Quantum Max Cut on a graph with 7 vertices and 12 edges

On 7 qubits, hᵢⱼ = (1 − SWAPᵢⱼ)/2 projects on a singlet. Bound the top eigenvalue λ of Σ hᵢⱼ over the 12 edges 1–2, 1–6, 2–3, 2–5, 2–7, 3–4, 3–6, 4–5, 4–6, 4–7, 5–6, 6–7.

Bounds are rounded outwards (lower ones down, upper ones up). Percentages come from the printed bounds, and the share of λ that the cut achieves is rounded down.

Any state's score bounds λ from below. A maximum cut, {1,3,5,7} | {2,4,6}, misses 4–6, and scores 11/2 as a product state. Singlets on the matching 2–7, 3–4, 5–6 leave 1/4 on the other edges, and score 3 + 9/4 = 5.25.

From above, a star of d edges has Σh ≤ (d+1)/2, so the positive parts of 2⟨h⟩ − 1 form a fractional matching. Its dual, yᵢ + yⱼ ≥ 1 with y = 1 on {2,4,6} (0 elsewhere), gives λ ≤ (12 + 3)/2 = 7.5.

Squares of Hermitian operators are nonnegative, and expand by h² = h and {hᵢⱼ, hᵢₖ} = (hᵢⱼ + hᵢₖ − hⱼₖ)/2.
  (5 − 2(h₁₂ + h₂₃ + h₂₅ + h₂₇))² = 25 − 10(h₁₂ + h₂₃ + h₂₅ + h₂₇) − 2(h₁₃ + h₁₅ + h₁₇ + h₃₅ + h₃₇ + h₅₇), weight 30
  (2 − (h₃₄ + h₄₅ + h₄₆ + h₄₇))² = 4 − 1.5(h₃₄ + h₄₅ + h₄₆ + h₄₇) − 0.5(h₃₅ + h₃₆ + h₃₇ + h₅₆ + h₅₇ + h₆₇), weight 200
  (9 − 5h₁₆ − 3(h₃₆ + h₅₆ + h₆₇))² = 81 − 42.5h₁₆ − 28.5(h₃₆ + h₅₆ + h₆₇) − 7.5(h₁₃ + h₁₅ + h₁₇) − 4.5(h₃₅ + h₃₇ + h₅₇), weight 7
The weighted sum is ≥ 0, with constant 30×25 + 200×4 + 7×81 = 2117. Dropping non-edges, each coefficient of −h should reach 300:
  1–2: 30×10 = 300
  1–6: 7×42.5 = 297.5, short by 2.5
  2–3, 2–5, 2–7: 30×10 = 300
  3–4, 4–5, 4–7: 200×1.5 = 300
  3–6, 5–6, 6–7: 200×0.5 + 7×28.5 = 299.5, short by 0.5 each
  4–6: 200×1.5 = 300
Since h ≤ 1, λ ≤ (2117 + 4)/300 = 7.07.

Diagonalization certifies 6.97174 ≤ λ ≤ 6.97175. Measured from the lower end, the stars are 7.6% off and these squares 1.4%. At level k of a hierarchy, a semidefinite program finds the best sum of squares of degree-k polynomials in Paulis or swaps:
  Pauli level 1 (11 moments): λ ≤ 10.5001, 51% off
  swap level 1 (42 moments): λ ≤ 6.97175, <0.001% off
  Pauli level 2 (42 moments): λ ≤ 6.97175, <0.001% off
  swap level 2 (67 moments, 0.3 s): λ ≤ 6.97175, <0.001% off

Total spin 7/2 scores 0. For each lower total spin S, the top eigenvalue, and its bound from swap level 1 with ⟨hS²⟩ = S(S+1)⟨h⟩ imposed:
  S = 5/2, irrep [6,1], dimension 7 − 1 = 6: x/2 ≈ 3.352, where x⁴ − 18x³ + 115x² − 304x + 273 = 0; bound 3.353
  S = 3/2, irrep [5,2], dimension 21 − 7 = 14: 5.687; bound 5.688
  S = 1/2, irrep [4,3], dimension 35 − 21 = 14: x/2 ≈ 6.972, where x⁴ − 42x³ + 651x² − 4416x + 11065 = 0; bound 6.972
Only S = 1/2 has a bound reaching λ.

By the printed squares alone, the cut achieves 5.5/7.07 ≥ 77.7% of λ.